A stack of three layers of electrons

Fermions with the Coulomb interaction fill parallel planes, each with density 1/(πr_s²) and a neutralizing background in that plane, with no tunnelling. In Hartree units, we bound the ground-state energy per particle, ε, for d = 10, 20 and 50.

Layer | Height z | Charge | r_s | Flavours | Principal masses
1 | 0 | −1 | 30 | 4 | 2, 4
2 | d | −1 | 40 | 2 | 0.5
3 | 2d | −1 | 30 | 2 | 1

Bounds on ε are rounded outwards (lower ones down, upper ones up). Gaps and the trial's gain come from the printed numbers.

A layer with ν flavours has kinetic energy at least t = 1/(ν m r_s²), and its Fermi sea has the exchange energy −8/(3π√ν r_s), with m the masses' geometric mean and exchange reduced by the ellipse. From above, each layer is independently a sea, a polarized sea or a crystal (a polarized determinant of Gaussians on a triangular lattice). Let x be its share of the particles.

Layer | Share x | t | Exchange | Best state | Kinetic | Potential
1 | 16/41 | 0.0000982 | −0.0140 | crystal | 0.00188 | −0.03532
2 | 9/41 | 0.000625 | −0.0150 | crystal | 0.00296 | −0.02532
3 | 16/41 | 0.000556 | −0.0200 | crystal | 0.00308 | −0.03426
So Σxt = 0.000392 and ε ≤ −0.0301.

From below (Onsager, Lieb–Narnhofer), smear each charge of layer i, and its background, over a ball of radius Rᵢ, and let zᵢⱼ be the layers' distances. By Newton's theorem that can only lower repulsion. The smeared energy is positive, once the self-energies 3x/(5R) are added. A sheet's potential is −2πn|z|, so unsmearing the backgrounds costs xᵢ⟨|zᵢⱼ + h − h′| − zᵢⱼ⟩/r_s,j² for each ordered pair of layers, h and h′ being heights in their balls. Within a layer that's 18xR/(35r_s²). For hollow shells 3/5 and 18/35 become 1/2 and 2/3.

d = 10 | 1 | 2 | 3
R | 24 | 22 | 24
R/r_s | 0.80 | 0.55 | 0.80
self-energy | 0.009756 | 0.005987 | 0.009756
own background | 0.005352 | 0.001552 | 0.005352
The overlap 1–2 (24 + 22 > 10) costs 0.002125, 2–3 (22 + 24 > 10) costs 0.002125 and 1–3 (24 + 24 > 20) costs 0.001086. So ε ≥ 0.000392 − 0.025499 − 0.012256 − 0.005336, which certifies −0.0427.

d = 20 | 1 | 2 | 3
R | 28 | 26 | 28
R/r_s | 0.93 | 0.65 | 0.93
self-energy | 0.008362 | 0.005066 | 0.008362
own background | 0.006244 | 0.001834 | 0.006244
The overlap 1–2 (28 + 26 > 20) costs 0.000968, 2–3 (26 + 28 > 20) costs 0.000968 and 1–3 (28 + 28 > 40) costs 0.000045. So ε ≥ 0.000392 − 0.021790 − 0.014322 − 0.001981, which certifies −0.0378.

d = 50 | 1 | 2 | 3
R | 32 | 39 | 32
R/r_s | 1.1 | 0.98 | 1.1
self-energy | 0.007317 | 0.003377 | 0.007317
own background | 0.007136 | 0.002752 | 0.007136
The overlap 1–2 (32 + 39 > 50) costs 0.000039 and 2–3 (39 + 32 > 50) costs 0.000039. So ε ≥ 0.000392 − 0.018011 − 0.017024 − 0.000078, which certifies −0.0348.

ε ≥ | d = 10 | d = 20 | d = 50
equal shells | −0.0448 (R = 18.5) | −0.0394 (R = 22) | −0.0363 (R = 27)
unequal shells | −0.0448 | −0.0394 | −0.0361
unequal balls | −0.0427 | −0.0378 | −0.0348
best gap/0.0305, the trial's gain over Σxt | 41% | 25% | 15%